Bounds on the lowest ²A₁ and ⁴E levels of LiH₅⁵⁺ (regular octahedron, R = 1 bohr)

Three electrons move in the continuum around fixed nuclei: Li and H(1) are the poles of a regular octahedron with every edge R, and H(2), H(3), H(4) and H(5) go round its equator, where R = 1. In atomic units Ĥ = h₁ + h₂ + h₃ + 1/r₁₂ + 1/r₁₃ + 1/r₂₃, with h = −∇²/2 − 3/r_Li − 1/r_H(1) − 1/r_H(2) − 1/r_H(3) − 1/r_H(4) − 1/r_H(5). Energies omit the nuclear repulsion, 8·1/1 + 4·3/1 + 2·1/1.414 + 3/1.414 ≈ 23.536. The point group is C4v, with Li at (0, 0, 0.53), H(1) at (0, 0, −0.88) and H(2) at (0.71, 0, −0.18) and the others placed by symmetry. In each of the sectors ²A₁ (totally symmetric) and ⁴E (transforming like x), the levels are E₀ ≤ E₁ ≤ …, with each multiplet counted once. Enclose E₀.

Bounds are rounded outwards (lower ones and ρ down, upper ones up). Percentage gaps come from the printed numbers.

The simplest bound unites the centres. With the hydrogen-like g_A = −∇²/2 − 8/r_A, h = (3/8)g_Li + (1/8)g_H(1) + (1/8)g_H(2) + (1/8)g_H(3) + (1/8)g_H(4) + (1/8)g_H(5), so dropping the repulsion and filling each g's shells gives at least −72 for doublets (1s² 2s) and −48 for quartets (1s 2s 2p). The states of h below −1.55 are counted by the eigenvalues above 1 of its Birman–Schwinger kernel. Expanding that in 1710 Sturmians, with a bound on the rest, shows that eigenvalue number 30 is at most 0.943, so there are only 29: 9×a₁ + 7×e + 3×b₁ + 3×b₂. Gaussian orbitals |i⟩ approximate those, and 3×a₁ + b₁ + e + b₂ more allow for correlation. Bounds on their residuals prove h ≥ Σ eᵢ|i⟩⟨i| − 1.55(1 − P), where P projects on all 36. These are the main ones used below, with their radius about the centre of charge, their mean inverse distance from each kind of centre (which shows where they sit) and their e:

orbital | √⟨r²⟩ | ⟨1/r_Li⟩ | ⟨1/r_H(1)⟩ | ⟨1/r_H(2)⟩ | e
1a₁ | 0.688 | 2.79 | 0.82 | 1.11 | −9.445
2a₁ | 0.929 | 1.45 | 1.39 | 1.13 | −6.467
1e | 1.05 | 1.05 | 0.85 | 1.13 | −5.495
3a₁ | 1.56 | 0.99 | 0.59 | 0.72 | −4.008
4a₁ | 1.4 | 0.91 | 1.31 | 0.84 | −3.826
1b₁ | 1.5 | 0.75 | 0.69 | 0.91 | −3.442
2e | 1.5 | 0.83 | 0.74 | 0.74 | −3.359
1b₂ | 1.6 | 0.69 | 0.63 | 0.74 | −3.169

Without repulsion a configuration has its bare energy, the sum of its e. Bazley's projection restores part of the repulsion: by Cauchy–Schwarz, 1/r₁₂ is at least the operator that is (Q r₁₂ Q)⁻¹ on a set Q of orbital pairs and 0 elsewhere. One use of it is to split Ĥ into pairs, as half the sum of hᵢ + hⱼ + 2/rᵢⱼ. Each term is then above −14.189 (³A₁) as a triplet and −15.988 (¹A₁) as a singlet. That gives (3/4)(−14.189 − 15.988) ≥ −22.633 for doublets, which have on average 3/2 pairs of each kind, and (3/2)(−14.189) ≥ −21.284 for quartets, whose three pairs are all triplets. With the three projected repulsions kept together, a state with an electron outside P is only known to lie above the other two electrons' bound plus that electron's −1.55. That is a ceiling on the bounds, at −17.360 − 1.55 = −18.910 for doublets and −15.033 − 1.55 = −16.583 for quartets. With all pairs in Q, the sectors with the lowest bounds are:

sector | lowest configuration | bare | configurations | E₀ ≥
²A₁ | (1a₁)² 2a₁ | −9.445 − 9.445 − 6.467 = −25.357 | 2236 | −21.932
²E | (1a₁)² 1e | −9.445 − 9.445 − 5.495 = −24.385 | 3880 | −21.088
²B₁ | (1a₁)² 1b₁ | −9.445 − 9.445 − 3.442 = −22.332 | 1940 | −19.451
²B₂ | (1a₁)² 1b₂ | −9.445 − 9.445 − 3.169 = −22.059 | 1940 | −19.285
²A₂ | 1a₁ (1e)² | −9.445 − 5.495 − 5.495 = −20.435 | 1664 | ceiling
⁴E | 1a₁ 2a₁ 1e | −9.445 − 6.467 − 5.495 = −21.407 | 1800 | −18.897
⁴A₂ | 1a₁ (1e)² | −9.445 − 5.495 − 5.495 = −20.435 | 848 | −17.956
⁴A₁ | 1a₁ 2a₁ 3a₁ | −9.445 − 6.467 − 4.008 = −19.920 | 924 | −17.715
⁴B₁ | 1a₁ 2a₁ 1b₁ | −9.445 − 6.467 − 3.442 = −19.354 | 884 | −17.164
⁴B₂ | 1a₁ 2a₁ 1b₂ | −9.445 − 6.467 − 3.169 = −19.081 | 884 | −16.990

The next bare energies in ²A₁ are (1a₁)² 3a₁ at −22.898, (1a₁)² 4a₁ at −22.716 and 1a₁ (2a₁)² at −22.379. The next bare energies in ⁴E are 1a₁ 2a₁ 2e at −19.271, 1a₁ 1e 3a₁ at −18.948 and 1a₁ 1e 4a₁ at −18.766. With Q limited to pairs of the lowest orbitals (47 s in all), the ceiling and the first two levels' bounds are:

orbitals | ²A₁ ceiling | E₀ ≥ | E₁ ≥ | ⁴E ceiling | E₀ ≥ | E₁ ≥
2 | −19.071 | −22.251 | −21.530 | −16.659 | −20.605 | −18.950
4 | −19.055 | −22.230 | −21.514 | −16.659 | −19.075 | −18.469
5 | −19.023 | −22.189 | −21.300 | −16.649 | −19.054 | −18.459
7 | −19.017 | −22.147 | −20.457 | −16.631 | −19.034 | −18.441
11 | −19.007 | −22.109 | −20.105 | −16.619 | −18.992 | −17.808
16 | −18.993 | −22.084 | −20.059 | −16.613 | −18.965 | −17.185
29 | −18.987 | −22.069 | −20.048 | −16.609 | −18.948 | −17.152
32 | −18.955 | −22.020 | −19.990 | −16.597 | −18.930 | −17.138
36 | −18.910 | −21.932 | −19.936 | −16.583 | −18.897 | −17.105

For a normalized ψ of K symmetrized correlated Gaussians, λ = ⟨Ĥ⟩ is an upper bound and r = (Ĥ − λ)ψ is the residual. If λ < ρ ≤ E₁, then (Ĥ − E₀)(Ĥ − ρ) ≥ 0, which gives Temple's E₀ ≥ λ − ‖r‖²/(ρ − λ). Even with half its kinetic energy, h is certified to stay above −14.8. So with T the electrons' kinetic energy and any s > 0, Ĥ + c ≥ (T + s)/2 for c = 44.4 + s/2. Dividing the product by Ĥ + c discounts the residual's short wavelengths, and gives the weighted bound E₀ ≥ λ − μ(ρ + c)/(ρ − λ) for a certified μ ≥ 2⟨r|(T + s)⁻¹|r⟩. Both norms are rounded up far enough to cover the rounding of λ.

²A₁ has ρ = −19.936, s = 10 and c = 49.4:

K | λ | ‖r‖² | μ | Temple's bound | weighted bound | seconds
1 | −20.482 | 38.3 | 1.45 | −90.7 | −98.729 | 0.2
2 | −20.887 | 36.9 | 0.942 | −59.7 | −50.073 | 0.4
4 | −21.479 | 35.8 | 0.436 | −44.7 | −29.805 | 0.8
8 | −21.652 | 29.2 | 0.189 | −38.7 | −24.898 | 2.1
16 | −21.714 | 16.9 | 0.0747 | −31.22 | −22.952 | 5.5
32 | −21.747 | 10.6 | 0.0230 | −27.61 | −22.122 | 23
64 | −21.756 | 5.94 | 0.00656 | −25.02 | −21.863 | 80

In the last row ρ − λ = 1.820, so the weighted bound subtracts 0.00656·29.464/1.820 ≤ 0.107.

⁴E has ρ = −17.105, s = 10 and c = 49.4:

K | λ | ‖r‖² | μ | Temple's bound | weighted bound | seconds
2 | −18.513 | 28.9 | 0.429 | −39.1 | −28.353 | 0.1
4 | −18.672 | 20.1 | 0.212 | −31.5 | −23.042 | 0.4
8 | −18.756 | 13.1 | 0.105 | −26.70 | −20.810 | 1.0
16 | −18.808 | 10.7 | 0.0478 | −25.10 | −19.715 | 3.2
32 | −18.827 | 6.74 | 0.0173 | −22.75 | −19.152 | 12
64 | −18.8342 | 4.15 | 0.00514 | −21.24 | −18.9302 | 43
128 | −18.8362 | 2.00 | 0.00152 | −20.00 | −18.8646 | 160

In the last row ρ − λ = 1.7312, so the weighted bound subtracts 0.00152·32.295/1.7312 ≤ 0.0284.

Here are the lower bounds together. In brackets is each one's gap to the best upper bound, relative to the ionization energy (the ion's ground energy, from a separate trial function, less this level's upper bound: −17.250 + 21.756 = 4.506 for ²A₁) and the mean electron repulsion (2.458 for ⁴E).

method | ²A₁ | ⁴E
united centres | −72 (1115%) | −48 (1186%)
bare | −25.357 (80%) | −21.407 (105%)
pairs | −22.633 (19%) | −21.284 (100%)
Bazley, 36 orbitals | −21.932 (3.9%) | −18.897 (2.5%)
Temple | −25.02 (72%) | −20.00 (47%)
weighted | −21.863 (2.4%) | −18.8646 (1.2%)
E₀ ∈ | [−21.863, −21.756] | [−18.8646, −18.8362]

⁴E − ²A₁ is in [2.8914, 3.0268], and the first row whose bound on ⁴E proves that order is "bare". Adding at least 23.535 for the centres puts ²A₁ above 1.672, at least 9.394 above separated ground-state Li⁺ + H + H⁺ + H⁺ + H⁺ + H⁺ (at most −(3 − 5/16)² − 1/2 ≤ −7.722, by a screened 1s² trial function). Adding at least 23.535 for the centres puts ⁴E above 4.670, at least 10.170 above separated ground-state Li²⁺ + H + H + H⁺ + H⁺ + H⁺ (−9/2 − 1/2 − 1/2 = −5.5). The lowest doublet is ²A₁, as the same methods give ²E ≥ −21.088, ²B₁ ≥ −19.451, ²B₂ ≥ −19.285 and at least −18.910 in every other sector. The lowest quartet is ⁴E, as the same methods give ⁴A₂ ≥ −17.956, ⁴A₁ ≥ −17.715, ⁴B₁ ≥ −17.164 and at least −16.990 in every other sector. The last trial functions have these means, which are not bounds (Σ runs over the electrons or their pairs, and equivalent centres are averaged):

state | kinetic energy | r₁₂ | Σ1/rᵢⱼ | Σ1/r_Li | Σ1/r_H(1) | Σ1/r_H(2)
²A₁ | 10.090 | 1.17 | 3.347 | 6.321 | 3.118 | 3.279
⁴E | 9.882 | 1.40 | 2.458 | 5.042 | 3.042 | 3.252